Low levels of a potential that changes its power in six dimensions, bounded by tangent power laws

In the continuum in six dimensions, H = −∇² + V(r) (ħ = 1, mass ½), with V(r) = 4r arctan(r). A level (n,ℓ) has n radial nodes and angular momentum ℓ. Bound (0,0), (0,1), (0,2), (1,1), (0,3), (2,0), (0,4), (2,1) and (3,0), with errors relative to each level's kinetic energy.

Bounds are rounded outwards (lower ones down, upper ones up). Errors and gaps come from the printed numbers.

Here V′ = 4 arctan(r) + 4r/(1 + r²) is positive, and V″ = 8/(1 + r²)². If V is a convex function of h(r), each tangent c + a h lies below V and bounds every level from below, by min–max. Concavity gives upper bounds. Any contact radius t is valid. The tables round the best t, and give the tangent's a and c, the level in the potential a h, and the bound that results. Errors are measured from the middle of the node count's intervals, in the last table.

For h = −1/r, rV″ + 2V′ = 8 arctan(r) + 8r(2 + r²)/(1 + r²)² is positive, so V is convex in h. Then a = 4t²(arctan(t) + t/(1 + t²)) and c = 8t arctan(t) + 4t²/(1 + t²). The Coulomb levels give E ≥ c − 0.25a²/N², with N = n + ℓ + 2.5. This is best where t³V′ = 4t³(arctan(t) + t/(1 + t²)) equals 2N².
level | N | t | a | c | level of a h | lower | error
(0,0) | 2.5 | 1.31 | 9.618 | 12.156 | −3.700 | 8.45 | 29%
(0,1) | 3.5 | 1.61 | 15.17 | 15.960 | −4.697 | 11.26 | 21%
(0,2) | 4.5 | 1.89 | 21.397 | 19.517 | −5.652 | 13.86 | 16%
(1,1) | 4.5 | 1.89 | 21.397 | 19.517 | −5.652 | 13.86 | 44%
(0,3) | 5.5 | 2.2 | 29.444 | 23.452 | −7.165 | 16.28 | 14%
(2,0) | 4.5 | 1.89 | 21.397 | 19.517 | −5.652 | 13.86 | 66%
(0,4) | 6.5 | 2.4 | 35.275 | 25.988 | −7.363 | 18.62 | 11%
(2,1) | 5.5 | 2.2 | 29.444 | 23.452 | −7.165 | 16.28 | 56%
(3,0) | 5.5 | 2.2 | 29.444 | 23.452 | −7.165 | 16.28 | 73%

For h = r², rV″ − V′ = −4 arctan(r) − 4r(1 + r)(r − 1)/(1 + r²)² is negative, so V is concave in h. Then a = 2 arctan(t)/t + 2/(1 + t²) and c = 2t(arctan(t) − t/(1 + t²)). The oscillator gives E ≤ c + M√a, with M = 4n + 2ℓ + 6. This is best where t³V′ = 4t³(arctan(t) + t/(1 + t²)) equals 0.5M².
level | M | t | a | c | level of a h | upper | error
(0,0) | 6 | 1.46 | 1.968 | 1.472 | 8.417 | 9.89 | 6.8%
(0,1) | 8 | 1.75 | 1.6942 | 2.173 | 10.413 | 12.59 | 5.6%
(0,2) | 10 | 2 | 1.50715 | 2.829 | 12.277 | 15.11 | 4.8%
(1,1) | 12 | 2.3 | 1.32724 | 3.657 | 13.825 | 17.49 | 11%
(0,3) | 12 | 2.3 | 1.32724 | 3.657 | 13.825 | 17.49 | 4.2%
(2,0) | 14 | 2.5 | 1.2281 | 4.227 | 15.515 | 19.75 | 15%
(0,4) | 14 | 2.5 | 1.2281 | 4.227 | 15.515 | 19.75 | 3.7%
(2,1) | 16 | 2.7 | 1.1421 | 4.808 | 17.099 | 21.91 | 14%
(3,0) | 18 | 3 | 1.0327 | 5.694 | 18.292 | 23.99 | 16%

For h = r, V″ = 8/(1 + r²)² is positive, so V is convex in h. Then a = 4 arctan(t) + 4t/(1 + t²) and c = −4t²/(1 + t²). By scaling, E ≥ c + ε a^(2/3), where ε is a node-count bound for −∇² + r.
level | ε | t | a | c | level of a h | lower | error
(0,0) | 3.8175 | 1.42 | 5.71200 | −2.6739 | 12.1984 | 9.524 | 2.3%
(0,1) | 4.6581 | 1.72 | 5.91475 | −2.9895 | 15.2347 | 12.245 | 1.2%
(0,2) | 5.429 | 1.99 | 6.02537 | −3.1936 | 17.9767 | 14.783 | 0.68%
(1,1) | 5.9857 | 2.2 | 6.0835 | −3.315 | 19.947 | 16.63 | 1.8%
(0,3) | 6.1486 | 2.2 | 6.08352 | −3.3151 | 20.4902 | 17.175 | 0.44%
(2,0) | 6.5415 | 2.4 | 6.1241 | −3.408 | 21.896 | 18.48 | 2.6%
(0,4) | 6.8284 | 2.5 | 6.14047 | −3.4483 | 22.8974 | 19.449 | 0.29%
(2,1) | 7.1898 | 2.6 | 6.1547 | −3.485 | 24.147 | 20.66 | 1.7%
(3,0) | 7.7097 | 2.8 | 6.1781 | −3.548 | 25.958 | 22.41 | 2.1%

A validated node count gives the true levels. They are shown with the gap between the best bounds above, the uncertified kinetic energy and mean radius, and the local power 1 + rV″/V′ there:
level | E between | envelope gap | ⟨T⟩ | ⟨r⟩ | power
(0,0) | 9.6155 and 9.6156 | 9.0% | 4.05 | 1.43 | 1.22
(0,1) | 12.3048 and 12.3049 | 6.8% | 5.06 | 1.72 | 1.15
(0,2) | 14.8238 and 14.8239 | 5.5% | 5.98 | 1.99 | 1.11
(1,1) | 16.749 and 16.750 | 13% | 6.61 | 2.19 | 1.09
(0,3) | 17.2047 and 17.2048 | 4.6% | 6.83 | 2.25 | 1.08
(2,0) | 18.670 and 18.671 | 18% | 7.25 | 2.39 | 1.07
(0,4) | 19.4710 and 19.4711 | 4.0% | 7.62 | 2.49 | 1.06
(2,1) | 20.798 and 20.799 | 16% | 8.01 | 2.62 | 1.06
(3,0) | 22.594 and 22.595 | 18% | 8.60 | 2.81 | 1.05

Of the eight steps between these levels in order of energy, the envelopes prove (0,0) < (0,1), (0,1) < (0,2), (0,2) < (1,1), (0,3) < (2,0), (0,4) < (2,1) and (2,1) < (3,0).